How low can the lattice energy of rigid-ion MnFI be, over all crystal structures?

Ions are modelled as classical hard spheres with central point charges: Mn²⁺ of radius 0.85 Å, F⁻ of radius 1.35 Å and I⁻ of radius 2.2 Å. Two ions that don't overlap have the energy Z_i Z_j/r, with r in Å, so the unit is e²/(4πε₀ Å), about 14.4 eV. The radii only define a model, which needn't reproduce a real compound. Bound E₀, the infimum of the Ewald energy per formula unit over all periodic arrangements with the composition MnFI, at any density and with any cell.

Bounds are rounded outwards (lower ones down, upper ones up), and the separate crystals' energies up. Gaps come from the printed bounds, as does the final percentage saved, which is rounded up.

Onsager spreads each charge over its ion's surface. By Newton's theorem no pair energy changes, and the total with the self-energies Z²/(2R) is a nonnegative field energy. So E₀ ≥ −(4/0.85 + 1/1.35 + 1/2.2)/2 ≈ −(4.7059 + 0.7407 + 0.4545)/2 ≥ −2.96. Shells of like sign may overlap, since that only lowers their repulsion. So the cations' shells can grow by δ if the anions' shrink by δ. The best δ solves 4/(0.85 + δ)² = 1/(1.35 − δ)² + 1/(2.2 − δ)², and δ = 0.57 gives E₀ ≥ −(4/1.42 + 1/0.78 + 1/1.63)/2 ≈ −(2.8169 + 1.2821 + 0.6135)/2 ≥ −2.357.

The contact distances are Mn–Mn 1.7, Mn–F 2.2, Mn–I 3.05, F–F 2.7, F–I 3.55, I–I 4.4, and the radius ratios are 0.63 and 0.39. Each structure type (or its antitype) below has its free parameters tuned within a range and is shrunk until ions touch. Only the nearest shells are listed.
type | F around Mn | I around Mn | touching, to 0.5% | volume (Å³) | E, at most
PbFCl (c/a = 1.97) | 4 at 2.50, 8 at 5.06 | 4 at 3.50, 1 at 3.97 | F–I, I–I | 84.2 | −1.700
half-Heusler | 4 at 3.07, 12 at 5.89 | 4 at 3.07, 12 at 5.89 | F–I | 89.5 | −1.638
The first is P4/nmm (origin choice 1) with a = 4.401 and c/a = 1.974, Mn at (0, 1/2, 0.136), F at (0, 0, 0), I at (0, 1/2, 0.679). Separate crystals, (1/2) MnF₂ (rutile type, −2.186 each) + (1/2) MnI₂ (rutile type, −1.529 each), give −1.857, which is lower.
The PbFCl type lies 0.657 above the better smearing bound. No shells overlap in it, so all of that is field energy.

More generally, replace each pair energy by a smooth h_ij(r) that is no larger beyond contact. If the matrix of Fourier transforms ĥ_ij(k) is positive semidefinite, the sum of h over all pairs and self-pairs is a sum of squares over k, so E₀ ≥ −[h_MnMn(0) + h_FF(0) + h_II(0)]/2. A semidefinite program takes h_ij as a Gaussian-smoothed pair energy plus a polynomial in r² times a Gaussian, and interval arithmetic verifies it. Its dual is the relaxed optimum, a set of neighbour shells (uncertified, and counted only above 0.02 neighbours) that no crystal need have. Gaps are relative to the best lattice energy found.
method | F touching Mn | I touching Mn | h_MnMn(0), h_FF(0), h_II(0) | lower bound | gap | seconds (per Gaussian width)
ionic radii | – | – | 4.706, 0.741, 0.455 | −2.96 | 59% | –
shifted radii | – | – | 2.8169, 1.2821, 0.6135 | −2.357 | 27% | –
degree 3 | 5.29 | 3.87 | 2.257, 1.314, 0.628 | −2.100 | 13% | 1.3
degree 7 | 4.44 | 2.99 | 2.145, 1.293, 0.617 | −2.028 | 9.2% | 2.2
degree 15 | 4.34 | 2.87 | 2.156, 1.273, 0.608 | −2.019 | 8.7% | 4.3
degree 23 | 4.34 | 2.87 | 2.156, 1.273, 0.608 | −2.019 | 8.7% | 7.8
So −2.019 ≤ E₀ ≤ −1.857.

nearest shells | relaxed optimum | PbFCl type
Mn around Mn | 12.2 at 4.04, 1.15 at 5.12 | 4 at 3.91, 4 at 4.40
F around Mn | 4.34 at 2.20, 10.4 at 4.02 | 4 at 2.50, 8 at 5.06
I around Mn | 2.87 at 3.05, 4.68 at 4.91 | 4 at 3.50, 1 at 3.97
F around F | 8.77 at 2.70, 11.7 at 4.19 | 4 at 3.11, 4 at 4.40
I around F | 6.26 at 3.55, 4.05 at 5.10 | 4 at 3.55, 8 at 5.66
I around I | 8.27 at 6.01, 0.3 at 8.36 | 8 at 4.40, 4 at 6.22
Without the hard cores between like charges, the bound falls to −2.123, and the optimum has F–F pairs at 2.09 and F–I pairs at 3.14.

So forming MnFI from the separate crystals above can save at most 8.8% of their lattice energy.